Casimir bounds for Cu₁₆ as a 16-site fragment of the face-centred cubic lattice

All 16 sites are Cu²⁺ (s = 1/2). H = Σ J Sᵢ·Sⱼ over 37 bonds (model values, cm⁻¹):
J = 100 on 1–3, 1–4, 2–3, 2–4, 3–4, 5–6, 11–12, 13–14, 13–15, 13–16, 14–15, 14–16
J = 40 on 1–2, 3–5, 3–6, 4–5, 4–6, 5–7, 5–8, 6–9, 6–10, 7–9, 7–11, 8–10, 8–11, 9–12, 10–12, 11–13, 11–14, 12–13, 12–14, 15–16
J = −20 on 5–9, 6–8, 8–9, 8–12, 9–11
Bound E₀, the lowest of its 65,536 energies, by splitting H into solvable pieces.

Bounds are rounded outwards (lower ones down, upper ones up). Gaps, the slack and its shares come from the printed numbers.

If H is a sum of pieces, E₀ is at least the sum of their lowest eigenvalues. S(A) sums the spins on the sites A, so S(A)² = Σ s(s+1) + 2Σ Sᵢ·Sⱼ. Two such spins of sizes a and b, coupled to c (written a ⊗ b → c), have S(A)·S(B) = [c(c+1) − a(a+1) − b(b+1)]/2. Images are under the 64 symmetries generated by (5 6)(7 10)(8 9)(11 12), (15 16), (13 14), (3 4), (1 2) and (1 15)(2 16)(3 13)(4 14)(5 11)(6 12).

Minimizing each bond, E₀ ≥ −20×40×(1/2)×(1/2 + 1) − 12×100×(1/2)×(1/2 + 1) − 5×20×(1/2)×(1/2) = −1525. That would need S₃·S(1,2,4,5,6) = −5×0.75 = −3.75, below its minimum −1.75.

A star is a site with some of its neighbours. A linear program shares the couplings among stars:
  40 S₅·S(3,4,6,8) ≥ −40×(1/2)×(2 + 1) = −60; likewise S₆·S(3,4,5,9), S₁₁·S(8,12,13,14) and S₁₂·S(9,11,13,14)
  20 S₁·S(2,3,4) ≥ −20×(1/2)×(3/2 + 1) = −25; likewise S₂·S(1,3,4), S₁₅·S(13,14,16) and S₁₆·S(13,14,15)
  50 S₃·S(1,2,4) ≥ −50×(1/2)×(3/2 + 1) = −62.5; likewise S₄·S(1,2,3), S₁₃·S(14,15,16) and S₁₄·S(13,15,16)
  40 S₇·S(5,9,11) ≥ −40×(1/2)×(3/2 + 1) = −50; likewise S₁₀·S(6,8,12)
  30 S₁·S(3,4) ≥ −30×(1/2)×(1 + 1) = −30; likewise S₂·S(3,4), S₁₅·S(13,14) and S₁₆·S(13,14)
  20 S₅·S₆ ≥ −20×(1/2)×(1/2 + 1) = −15; likewise S₁₁·S₁₂
  −20 S₅·S₉ ≥ −20×(1/2)×(1/2) = −5; likewise S₆·S₈, S₈·S₁₂ and S₉·S₁₁
  −20 S₈·S₉ ≥ −20×(1/2)×(1/2) = −5
Pairs in several pieces get their full J: 2×20 = 40 on 1–2; 50 + 30 + 20 = 100 on 1–3; 2×50 = 100 on 3–4; 2×40 + 20 = 100 on 5–6 (and pairs equivalent by symmetry). So E₀ ≥ −4×60 − 4×25 − 4×62.5 − 2×50 − 4×30 − 2×15 − 4×5 − 5 = −865. No weights do better: ⟨Sᵢ·Sⱼ⟩ = −0.25 on 1–2, 3–4, 3–5, 5–7, 5–8; −0.5 on 1–3; −0.75 on 5–6, 7–9; 0.25 on 5–9, 8–9 (and images) obeys all such inequalities at this energy. But it makes S(1,2,3,4)² = 3 + 2×(−2×0.25 − 4×0.5) = −2, below its minimum 0.

Adding triangles and tetrahedra:
  10 S₅·S(3,6,7,8) ≥ −10×(1/2)×(2 + 1) = −15 [8 images]
  20 S(1,2,3,4)² ≥ 0; likewise S(13,14,15,16)²
  20 S₇·S(5,9,11) ≥ −20×(1/2)×(3/2 + 1) = −25; likewise S₁₀·S(6,8,12)
  20 S₈·S(5,10,11) ≥ −20×(1/2)×(3/2 + 1) = −25; likewise S₉·S(6,7,12)
  30 S₁·S(3,4) ≥ −30×(1/2)×(1 + 1) = −30; likewise S₂·S(3,4), S₁₅·S(13,14) and S₁₆·S(13,14)
  15 S(1,3,4)² ≥ 15×(1/2)×(3/2) = 11.25; likewise S(2,3,4)², S(13,14,15)² and S(13,14,16)²
  15 S(3,5,6)² ≥ 15×(1/2)×(3/2) = 11.25; likewise S(4,5,6)², S(11,12,13)² and S(11,12,14)²
  −20 S₅·S₉ ≥ −20×(1/2)×(1/2) = −5; likewise S₆·S₈, S₈·S₁₂ and S₉·S₁₁
  −20 S₈·S₉ ≥ −20×(1/2)×(1/2) = −5
Pairs in several pieces get their full J: 40 + 2×30 = 100 on 1–3, 3–4; 30 + 10 = 40 on 3–5; 2×30 + 4×10 = 100 on 5–6; 20 + 2×10 = 40 on 5–7, 5–8; 2×20 = 40 on 7–9 (and pairs equivalent by symmetry). Subtract the squares' s(s+1) terms, 520×0.75 = 390. So E₀ ≥ −8×15 − 2×25 − 2×25 − 4×30 + 4×11.25 + 4×11.25 − 4×5 − 5 − 390 = −665. Bicliques such as S(3,4)·S(1,2,5,6) gain nothing.

S(A)², S(B)² and S(A)·S(B) commute, so mixed pieces are solvable too, bonded or not:
  32 S₃·S(1,2,5,6) + 4 S(1,2,5,6)² is least at 1/2 ⊗ 2 → 3/2: 32×(−1.5) + 4×6 = −24 [4 images]
  −8 S(5,6)·S(1,2,3) + 2 S(5,6)² + 6 S(1,2,3)² is least at 1 ⊗ 1/2 → 3/2: −8×0.5 + 2×2 + 6×0.75 = 4.5 [4 images]
  8 S(5,6)·S(3,4,8) + 10 S(5,6)² is least at 1 ⊗ 3/2 → 1/2: 8×(−2.5) + 10×2 = 0 [4 images]
  56 S(1,2)·S(3,4) + 50 S(3,4)² is least at 1 ⊗ 1 → 0: 56×(−2) + 50×2 = −12 [2 images]
  16 S₅·S(6,7,8) ≥ −16×(1/2)×(3/2 + 1) = −20; likewise S₆·S(5,9,10), S₁₁·S(7,8,12) and S₁₂·S(9,10,11)
  24 S₇·S(5,9,11) ≥ −24×(1/2)×(3/2 + 1) = −30; likewise S₁₀·S(6,8,12)
  16 S₈·S(5,10,11) ≥ −16×(1/2)×(3/2 + 1) = −20; likewise S₉·S(6,7,12)
  4 S₅·S₆ ≥ −4×(1/2)×(1/2 + 1) = −3; likewise S₁₁·S₁₂
  −28 S₅·S₉ ≥ −28×(1/2)×(1/2) = −7; likewise S₆·S₈, S₈·S₁₂ and S₉·S₁₁
  −20 S₈·S₉ ≥ −20×(1/2)×(1/2) = −5
Pairs in several pieces get their full J: 2×12 + 2×8 = 40 on 1–2; 56 + 32 + 12 = 100 on 1–3; 2×8 − 2×8 = 0 on 1–5; 32 + 2×8 − 8 = 40 on 3–5; 2×20 + 2×16 + 2×8 + 3×4 = 100 on 5–6; 24 + 16 = 40 on 5–7, 7–9; 2×16 + 8 = 40 on 5–8; 8 − 28 = −20 on 5–9 (and pairs equivalent by symmetry). Subtract the squares' s(s+1) terms, 432×0.75 = 324. So E₀ ≥ −4×24 + 4×4.5 − 2×12 − 4×20 − 2×30 − 2×20 − 2×3 − 4×7 − 5 − 324 = −645.

Any state's mean energy bounds E₀ from above. A collinear state with 3, 4, 5, 9, 10, 11, 13, 14 down frustrates 1–2, 3–4, 3–5, 4–5, 8–9, 11–13, 11–14, 13–14, 15–16 and gives −10×25 − 14×10 − 4×5 + 5 + 6×10 + 2×25 = −295. In a coupled state Sᵢ acts as gᵢS(A) (projection theorem), with g = 1 at first. Joining A to B adds the energy K times the product S(A)·S(B), where K = Σ J gᵢgⱼ over the bonds between them:
  Align S(1,2) to 1: g = 1/2, inner bonds 40×0.25 = 10.
  Align S(3,4) to 1: g = 1/2, inner bonds 100×0.25 = 25.
  Align S(6,7,8) to 3/2: g = 1/3, inner bonds −20×0.25 = −5.
  Align S(9,10,11) to 3/2: g = 1/3, inner bonds −20×0.25 = −5.
  Align S(13,14) to 1: g = 1/2, inner bonds 100×0.25 = 25.
  Align S(15,16) to 1: g = 1/2, inner bonds 40×0.25 = 10.
  S(13,14) with S(15,16), 1 ⊗ 1 → 0: product (0 − 2 − 2)/2 = −2, K = 4×100×(1/2)×(1/2) = 100, energy −200.
  S(1,2) with S(3,4), 1 ⊗ 1 → 0: product (0 − 2 − 2)/2 = −2, K = 4×100×(1/2)×(1/2) = 100, energy −200.
  S₅ with S(6,7,8), 1/2 ⊗ 3/2 → 1: product (2 − 0.75 − 3.75)/2 = −1.25, K = 100×(1/3) + 2×40×(1/3) = 60, energy −75; g scales by (0.75 − 1.25)/2 = −1/4 and 5/4.
  S(5,6,7,8) with S(9,10,11), 1 ⊗ 3/2 → 1/2: product (0.75 − 2 − 3.75)/2 = −2.5, K = −20×(−1/4)×(1/3) + 6×40×(1/3)×(5/12) − 20×(1/3)×(5/12) = 290/9, energy −725/9; g scales by (2 − 2.5)/0.75 = −2/3 and 5/3.
  S(5…11) with S₁₂, 1/2 ⊗ 1/2 → 0: product (0 − 0.75 − 0.75)/2 = −0.75, K = −20×(−5/18) + 2×40×(5/9) + 100×(5/9) = 950/9, energy −475/6.
So E₀ ≤ 2×10 + 2×25 − 2×5 − 2×200 − 75 − 725/9 − 475/6 = −10345/18, with S = 0.

method | certified E₀ | relative gap to −599.86
37 bonds | ≥ −1525.00 | 154%
+ 470 stars | ≥ −865.00 | 44%
+ 34 triangles and tetrahedra | ≥ −665.00 | 11%
+ 83 bicliques | ≥ −665.00 | 11%
29 pieces as above | ≥ −645.00 | 7.5%
best mixed pieces found on pairs, ≤ 6 connected sites, stars or bicliques (0.2 s) | ≥ −635.01 | 5.9%
SDP, ⟨O†O⟩ ≥ 0 for O linear in the spins (25 moments, <0.1 s) | ≥ −920.02 | 53%
SDP, O quadratic (562 moments, 0.5 s) | ≥ −601.55 | 0.28%
collinear | ≤ −295.00 | 51%
coupled | ≤ −574.72 | 4.2%
matrix-product state (27 multiplets kept, S = 0, 0.9 s) | ≤ −599.86 | 0

Uncertified ⟨Sᵢ·Sⱼ⟩, averaged over images, in the matrix-product state (coupled state in brackets): 0.250 (0.250) on 1–2, −0.498 (−0.500) on 1–3, 0.250 (0.250) on 3–4, −0.024 (0.000) on 3–5, −0.546 (−0.417) on 5–6, −0.307 (−0.382) on 5–7, −0.309 (−0.382) on 5–8, 0.208 (0.229) on 5–9, −0.540 (−0.347) on 7–9, −0.182 (−0.347) on 8–9. The last split's slack, −599.86 + 645 = 45.14, divides among its pieces by how far their means in that state (from unrounded correlations) exceed their minima:
piece | mean | minimum | share with images
8 S(5,6)·S(3,4,8) + 10 S(5,6)² | 2.53 | 0 | 22%
−20 S₈·S₉ | 3.6 | −5 | 19%
16 S₅·S(6,7,8) | −18.6 | −20 | 12%
−28 S₅·S₉ | −5.83 | −7 | 10%
24 S₇·S(5,9,11) | −27.7 | −30 | 10%
32 S₃·S(1,2,5,6) + 4 S(1,2,5,6)² | −23.06 | −24 | 8%
16 S₈·S(5,10,11) | −18.5 | −20 | 7%
−8 S(5,6)·S(1,2,3) + 2 S(5,6)² + 6 S(1,2,3)² | 5.05 | 4.5 | 5%
4 S₅·S₆ | −2.18 | −3 | 4%
56 S(1,2)·S(3,4) + 50 S(3,4)² | −11.56 | −12 | 2%
Rounding makes the shares total 99%.